The quadrupole moment Θ_xx of HCO⁻ from energy bounds alone

HCO⁻ lies in the yz plane, with z pointing from C to O and H on the +y side. It has C–H = 1.35 Å, C–O = 1.22 Å and ∠HCO = 109°. Ĥ is the Coulomb Hamiltonian of 12 electrons (4 more are frozen) in 9 orbitals: 3a′² 4a′² 5a′² 6a′² 1a″² 7a′² of Hartree–Fock (RHF) in aug-cc-pVDZ, and the 3 virtual combinations closest to the STO-3G space. Its rounded integrals define a finite-basis problem, not the continuum one. Energies are in mEh, with totals counted from E(RHF) = −113.235 Eh. The Fock levels are 3a′ −1145 (70% on O), 4a′ −510 (58% on O), 5a′ −362 (54% on O), 6a′ −294, 1a″ −284 (72% on O), 7a′ −45 (44% on C), 2a″ 505 (73% on C), 8a′ 707 (58% on C) and 9a′ 1107 (61% on C). Percentages are uncertified weights of orbitals on atoms and, below, of vectors in excitations i → a of the RHF determinant (only the largest are listed).

ψ is the lowest of 1316 ¹A′ states (in Cs), and A is the quadrupole moment Θ_xx, ½Σq(3x² − r²) over all charges q, about the centre of nuclear charge (in ea₀²). Operators are projected on these states. Enclose ⟨A⟩ in ψ from the concavity of the lowest energy of Ĥ + λA, using a sharp floor under the second level and these trial states, found anew at each λ in fixed orbitals: configuration interaction truncated by excitation rank. Bounds are rounded outwards. Widths are taken from the printed bounds; other table entries, intermediate steps and diagnostics use unrounded values.

As exceptions, the worked example's bounds on ⟨A⟩, its δ, each λ* and ratios quoted in the text come from the printed numbers. The Ritz bound U is rounded up, and Temple's L down.

Shell by shell, RHF gives −11.272 (nuclei and frozen electrons) + 2×0.262 (3a′) + 2×1.493 (4a′) + 2×1.627 (5a′) + 2×1.772 (6a′) − 2×0.662 (1a″) + 2×3.546 (7a′) ≈ 4.80. A's spectrum lies between A₋ = −7.6 and A₊ = 13. With ψ as a trial state, the lowest ¹A′ level of Ĥ + λ(A − 4.8) obeys E₀(λ) ≤ E₀(0) + λ(⟨A⟩ − 4.8). So ⟨A⟩ is enclosed by a Ritz bound U ≥ E₀(0) and Temple's L = E − σ²/(β − E) ≤ E₀(±λ), where E and σ are a trial state's mean energy and spread. β is the second level (at λ = 0, 31% 7a′² → 2a″²) rounded down, and is proved by an untimed Cholesky factorization after lifting the lowest state. λ is in mEh per ea₀².

CISDT (396 functions) has U = −91.8. At λ = 20, L = −98.01 − 99.895²/(228 + 98.01) ≈ −128.7, so ⟨A⟩ ≥ 4.8 + (−128.7 + 91.8)/20 ≈ 2.9. At λ = −50, L = −115.19 − 86.775²/(272 + 115.19) ≈ −134.7, so ⟨A⟩ ≤ 4.8 + (−91.8 + 134.7)/50 ≈ 5.7.
λ | E | σ | β | L | ⟨A⟩
−200 | −417.6 | 125 | −169 | −480.9 | ≤ 6.8
−100 | −185.2 | 87.3 | 154 | −207.7 | ≤ 6.0
−50 | −115.2 | 86.8 | 272 | −134.7 | ≤ 5.7
−20 | −94.9 | 92.7 | 318 | −115.7 | ≤ 6.0
−10 | −92.3 | 94.9 | 328 | −113.8 | ≤ 7.0
0 | −91.9 | 97.0 | 331 | −114.2 | –
5 | −92.6 | 97.9 | 311 | −116.3 | ≥ −0.1
10 | −93.8 | 98.7 | 284 | −119.6 | ≥ 2.0
20 | −98.0 | 99.9 | 228 | −128.7 | ≥ 2.9
50 | −124.9 | 100 | 43 | −185.1 | ≥ 2.9
100 | −285.9 | 239 | −217 | −1114.2 | ≥ −5.5

Summed over excited states, the uncertified curvature −E₀″(0) is χ = 2×0.708²/426 (31% 7a′² → 2a″²) + 2×0.745²/439 (45% 7a′² → 2a″²) + 2×0.785²/487 (49% 7a′ → 8a′) + 2×1.25²/695 (50% 5a′ → 8a′) + … ≈ 0.0225. If the uncertainty δ = U − L(0) = 22.4 and χ stayed constant, ±λ would give a width of 2δ/λ + χλ, which is least, 2.0, at λ* = √(44.8/0.0225) ≈ 45. Of the actual 2.8, rounding aside, about 64% comes from the errors of L, 29% from curvature and the rest from the error of U.

For each trial space, trying round λ in a range set by λ*, the excitation gap and A's spread, and with the width in units of 0.0907, the distance from RHF's 4.8025 to the uncertified true 4.7118:
trial | dimension | ms each | δ | λ* | best λ tried | lower | upper | width
RHF | 1 | <0.1 | 540 | 220 | 20, −50 | A₋ | A₊ | 230
CISD | 106 | 0.7 | 45 | 63 | 20, −50 | 1.4 | 6.6 | 57
CISDT | 396 | 6 | 22 | 45 | 20, −50 | 2.9 | 5.7 | 31
CISDTQ | 891 | 58 | 2.0 | 13 | ±10 | 4.38 | 5.04 | 7.3
CISDTQ5 | 1216 | 140 | 0.16 | 3.8 | ±5 | 4.61 | 4.80 | 2.1

From CISDT to CISDTQ5, δ shrinks 140-fold and the width 15-fold. ⟨A⟩ is positive, as CISD is the first to prove. Of the uncertified shift, −0.0907, changes of occupation (chiefly 1a″ −0.048, 7a′ −0.025, 2a″ +0.059, 8a′ +0.040 and 9a′ +0.023) supply −0.0085. The other −0.0822 is off-diagonal, A_pq times the density matrix, with its largest terms from 5a′–8a′ (2×0.945×(−0.0256) ≈ −0.048), 7a′–8a′ (2×1.44×0.0151 ≈ 0.043) and 1a″–2a″ (2×0.372×(−0.0580) ≈ −0.043).

Varying ∠HCO, with new orbitals, CISDTQ5 gives:
∠HCO | RHF value | β − U | δ | λ | lower | upper
90° | 4.611 | 413 | 0.17 | ±5 | 4.45 | 4.60
109° | 4.802 | 426 | 0.16 | ±5 | 4.61 | 4.80
120° | 5.081 | 413 | 0.17 | ±5 | 4.87 | 5.09
140° | 6.085 | 347 | 0.22 | ±5 | 5.83 | 6.12
160° | 8.309 | 237 | 0.37 | ±5 | 7.99 | 8.40

So ⟨A⟩ rises at each step from 90° to 160°.